The saturation field of the spin-½ Heisenberg two-leg ladder

Each cell n ∈ ℤ has spins aₙ and bₙ of length ½ (ħ = 1), and

H = H₀ − h Sᶻ_total, with H₀ = Σₙ [aₙ·aₙ₊₁ + bₙ·bₙ₊₁ − 1.5 aₙ·bₙ].

Bracket h_sat, the least h at which the polarized state is a ground state.

Upper bounds are rounded up, after adding a tiny safety margin.

The polarized state has ⟨H₀⟩ = 2 × 1/4 − 1.5 × 1/4 = 0.125 per cell. A magnon (one spin lowered by a step) of momentum k costs an eigenvalue of h + T, where the Hermitian matrix T has

T_aa = −0.25 + cos k, T_bb = −0.25 + cos k, T_ab = −0.75.

With u = cos k, det(h + T) = (h + u − 1)(h + u + 0.5). This is h(h + 1.5) at k = 0 and (h − 2)(h − 0.5) at k = π. Over all k, the largest root in h occurs at k = π. Below it a magnon lowers the energy, so h_sat ≥ h₁ = 2, where det(h + T) = (u + 1)(u + 2.5).

For each spin let ν = ½ − Sᶻ and β = S⁺. Then, summing the quadratic form over sites, H = const + β†(h + T)β + V, with

V = Σₙ [ν(aₙ)ν(aₙ₊₁) + ν(bₙ)ν(bₙ₊₁) − 1.5 ν(aₙ)ν(bₙ)].

At h = 2, with |A|² = A†A, β†(h + T)β = Σₙ [(1/2) |a⁺ₙ + a⁺ₙ₊₁|² + (1/2) |b⁺ₙ + b⁺ₙ₊₁|² + (3/4) |a⁺ₙ − b⁺ₙ|²]. Magnons attract through ν(aₙ)ν(bₙ), so h₁ might not suffice.

From above, H is the sum of the translates of

K = a₁·a₂ + b₁·b₂ − (3/4) (a₁·b₁ + a₂·b₂) − h[(1/2) (aᶻ₁ + aᶻ₂ + bᶻ₁ + bᶻ₂)],

whose polarized state lies below all its states with 1, 2, 3 and 4 magnons beyond h ≈ 2.00000, 1.771, 0.667 and 0.000, so h_sat ≤ 2.00001.

So 2 ≤ h_sat ≤ 2.00001, which is within 0.00001 of h₁.

With coupling g on aₙ·bₙ, the cluster b₁…a₄ confirms each h₁ as h_sat to 0.00001:

g | h₁ | reached at
each of −0.375, −0.75, −2.25, −3 and −4.5 | 2 | k = π